Weighted clusters for the spin-1/2 J–Q model on a six-coordinated tetragonal net, J = (1, 0.3, 0.5), Q = 0.5

Spins 1/2 sit on an infinite six-coordinated tetragonal net. Its 3D cell has eight sites (A1 to A8), and A2(0,1,0) is A2 shifted by (0,1,0) cells. Each cell's 24 bonds form three symmetry classes:
class 1, J₁ = 1: A1–A2, A1–A2(0,1,0), A3–A5, A3–A5(1,0,0), A4–A6, A4–A6(0,−1,0), A7–A8, A7–A8(1,0,0) (making chains)
class 2, J₂ = 0.3: A1–A5, A1–A5(1,1,0), A2–A7, A2–A7(1,−1,0), A3–A6, A3–A6(1,−1,0), A4–A8(1,0,1), A4–A8(0,−1,1) (making chains)
class 3, J₃ = 0.5: A1–A3, A1–A7, A2–A5(1,0,0), A2–A8(1,−1,0), A3–A4, A4–A7(0,0,1), A5–A6(0,−1,0), A6–A8(0,0,1) (making chains)
H = Σ J Sᵢ·Sⱼ − Q Σ R counts each bond once, with Q = 0.5 and ħ = 1. Each cell has a term R on the rings A1–A2–A5(1,0,0)–A3, A1–A2(0,1,0)–A8(1,0,0)–A7, A3–A4–A6(0,−1,0)–A5 and A4–A6–A8(0,0,1)–A7(0,0,1). On a ring 1–2–3–4, R = Π₁₂Π₃₄ + Π₁₄Π₂₃, with the singlet projector Πᵢⱼ = 1/4 − Sᵢ·Sⱼ. Bound the ground-state energy per site, e.

Bounds are rounded outwards (lower ones down, upper ones up). Unless stated otherwise, gaps and percentages come from the printed numbers.

Let c₁, c₂, c₃ be the means of ⟨S·S⟩ over each class and r that of ⟨R⟩ over the rings. Then e = c₁ + 0.3 c₂ + 0.5 c₃ − 0.25 r. One bond has S·S = −3/4, 1/4 at total spin 0, 1, with levels −0.75, 0.25 in class 1; −0.225, 0.075 in class 2; −0.375, 0.125 in class 3. R lies between 0 and 3/2. Term by term, e ≥ −(3/2) × 0.75 − 0.225 − 0.375 = −1.7250.

Any state bounds e from above. These repeat a unit along the given cell vectors, perhaps with commuting or disjoint gates on top, so that interval arithmetic can evaluate them on the infinite lattice.
optimized unit | repeated by | e ≤
eight unentangled spins | (1,0,0) (0,1,0) (0,0,1) | −0.425 + 10⁻⁶
one 16-site cluster | (1,1,0) (1,−1,0) (0,0,1) | −0.5971
one 16-site cluster joined by three 4-site gates | (1,1,0) (1,−1,0) (0,0,1) | −0.6385

For Anderson's cluster bound, spread one cell's total couplings, 8 for c₁, 2.4 for c₂, 4 for c₃ and −2 for r, over the matching terms in a cluster, to make an operator W. Averaged over its symmetry copies, ⟨W⟩ = 8e in the ground state, so e ≥ λ/8 for its lowest eigenvalue λ. The weights can be tuned, and other terms added with weights that cancel over equivalent places, since neither changes that average. These are five of 46 clusters tried with tuned weights, each the best trade-off of bound and simplicity in its size range, except V, picked as a weaker contrast:
I, A1 with five of its six neighbours and one further site: A1, A7, A2, A3, A5, A2(0,1,0), A5(1,0,0)
II, a class-1 bond with seven of its nine neighbours: A1, A2, A7, A5(1,0,0), A3, A1(0,−1,0), A5, A2(0,1,0), A8(1,−1,0)
III, a triangle with eight of its twelve neighbours: A1, A3, A5, A5(1,0,0), A2, A6(0,−1,0), A4, A6, A7, A3(−1,0,0), A2(−1,0,0)
IV, a triangle with ten of its twelve neighbours: A1, A3, A5, A5(1,0,0), A2, A6(0,−1,0), A4, A6, A7, A3(−1,0,0), A6(1,−1,0), A2(−1,0,0), A2(0,1,0)
V, a hexagon with seven of its 17 neighbours: A1, A2, A8(1,−1,0), A7(0,−1,0), A2(−1,0,0), A5, A1(0,−1,0), A5(1,0,0), A3, A7, A4(0,−1,−1), A2(0,−1,0), A7(1,−1,0)

The table has certified lower bounds on e, with the number of free weights in brackets. The gap is from a row's best bound to the best trial state's energy, relative to 0.6073, that state's depth below the infinite-temperature energy −0.03125.
cluster | sites | bonds by class | equal weights | tuned weights | added pair terms | added four-site terms | gap | seconds
I | 7 | 4+2+3 | −0.8504 | −0.7441 (6) | −0.7419 (8) | −0.7418 (11) | 17% | <0.1
II | 9 | 5+3+4 | −0.7921 | −0.7385 (9) | −0.7329 (16) | −0.7302 (49) | 15% | 0.8
III | 11 | 6+4+6 | −0.8326 | −0.7328 (14) | −0.7240 (29) | not run | 14% | 1
IV | 13 | 7+5+7 | −0.7757 | −0.7272 (17) | −0.7202 (43) | not run | 13% | 9
V | 13 | 7+7+7 | −0.8301 | −0.7374 (19) | −0.7254 (47) | not run | 14% | 15
On IV, tuned weights close 35% of the gap from −0.7757 and added pair terms 5.1%.

Number the sites of III from 1 to 11. Each row's terms share its weight evenly.
for | terms | equal weight | mean in a ground state of that W | tuned weight
c₁ | 1–5 | 4/3 | −0.651 | −0.74
c₁ | 2–3 | 4/3 | −0.299 | 4.39
c₁ | 2–4 | 4/3 | −0.547 | 2.61
c₁ | 3–10 | 4/3 | −0.537 | 2.12
c₁ | 6–7 | 4/3 | −0.635 | −0.74
c₁ | 7–8 | 4/3 | −0.295 | 0.36
c₂ | 1–3 | 0.6 | 0.068 | 1.29
c₂ | 2–8 | 0.6 | −0.096 | 0.22
c₂ | 5–9 | 0.6 | 0.022 | 0
c₂ | 6–10 | 0.6 | −0.094 | 0.89
c₃ | 1–2 | 2/3 | −0.261 | 1.42
c₃ | 1–9 | 2/3 | −0.049 | 0.01
c₃ | 2–7 | 2/3 | −0.065 | 1.11
c₃ | 3–6 | 2/3 | −0.019 | 0.73
c₃ | 3–11 | 2/3 | −0.301 | 1.02
c₃ | 4–5 | 2/3 | −0.303 | −0.29
r | 1–5–4–2 | −1 | 1.287 | −0.82
r | 2–7–6–3 | −1 | 0.695 | −1.18
Equal weights let c₁ be −0.651 on 1–5 but −0.295 on the equivalent 7–8. Tuning gives these two terms the weights −0.74 and 0.36, and both means become −0.441 in a mixture of the tuned W's lowest states. For total Sᶻ = 1/2, 3/2, 5/2, 7/2, 9/2, W's lowest levels are −5.8639, −5.8630, −5.8318, −5.4038, −3.7048, and no other sector goes below the least of them. With these rounded weights, interval Cholesky factorization proves W ≥ −5.8639, so e ≥ −0.7330. The table's −0.7328 comes from a separate certificate, with the weights tuned to seven decimals.

That optimum still tells apart operators that the lattice makes equivalent. Added terms equalize the sets (a), (b) and (c) in turn, each the best of up to four tried, using six of the 15 further free weights.
set | added terms | mean just before its turn | weight
(a) | S·S on 2–5 | 0.119 | −0.613
(a) | S·S on 3–7 | 0.155 | 0.024
(a) | S·S on 10–11 | 0.204 | 0.589
(b) | S·S on 1–7 | 0.163 | 0.013
(b) | S·S on 2–9 | 0.041 | −0.181
(b) | S·S on 6–11 | 0.203 | 0.168
(c) | S·S on 3–5 | −0.070 | −0.007
(c) | S·S on 3–8 | −0.049 | 0.331
(c) | S·S on 7–10 | −0.101 | −0.324
The 18 earlier weights are now −0.737, 4.515, 2.417, 2.398, −0.873, 0.28, 1.228, 0.546, 0.015, 0.611, 1.226, −0.014, 0.918, 0.847, 1.484, −0.461, −0.79, −1.21. With this rounding, W ≥ −5.8081, so e ≥ −0.7261, a gain of 0.0069. With unrounded weights, the three steps bring 53%, 31% and 16% of the gain. The table's −0.7240 comes from a separate certificate, with all 29 free weights tuned to seven decimals.

The best lower bound is the table's entry for IV with added pair terms, whose certificate isn't printed. So −0.7202 ≤ e ≤ −0.6385, which is 0.2135 to 0.2952 below the unentangled state's −0.425.
uncertified mean | optimum of cluster IV | best trial state | difference × coefficient in e
c₁ | −0.4513 | −0.3926 | 0.0587
c₂ | 0.0736 | 0.1310 | 0.0172
c₃ | −0.1639 | −0.2085 | −0.0223
r | 0.8362 | 0.7241 | 0.0280
The last column adds up to 0.0816, which differs from cluster IV's gap of 0.0817 owing to rounding.

Retuning cluster IV, without added terms, at other values of Q gives these bounds, beside its uncertified means:
Q | e ≥ | c₁ | c₂ | c₃ | r
−0.1 | −0.4861 | −0.47 | 0.01 | −0.11 | 0.74
0.1 | −0.5627 | −0.47 | 0.04 | −0.14 | 0.79
0.3 | −0.6436 | −0.46 | 0.07 | −0.16 | 0.82
0.7 | −0.8125 | −0.44 | 0.09 | −0.20 | 0.86
0.9 | −0.8991 | −0.43 | 0.09 | −0.21 | 0.87
1.3 | −1.0750 | −0.41 | 0.10 | −0.23 | 0.89
Used as a trial state at another Q, the original ground state has energy e + (−0.5 r)(Q − 0.5), which can't be below that row's bound. Since e ≤ −0.6385, Q = 1.3 gives r ≤ (−1.0750 + 0.6385)/(−0.4) ≤ 1.092 and Q = −0.1 gives r ≥ (−0.4861 + 0.6385)/0.3 ≥ 0.508.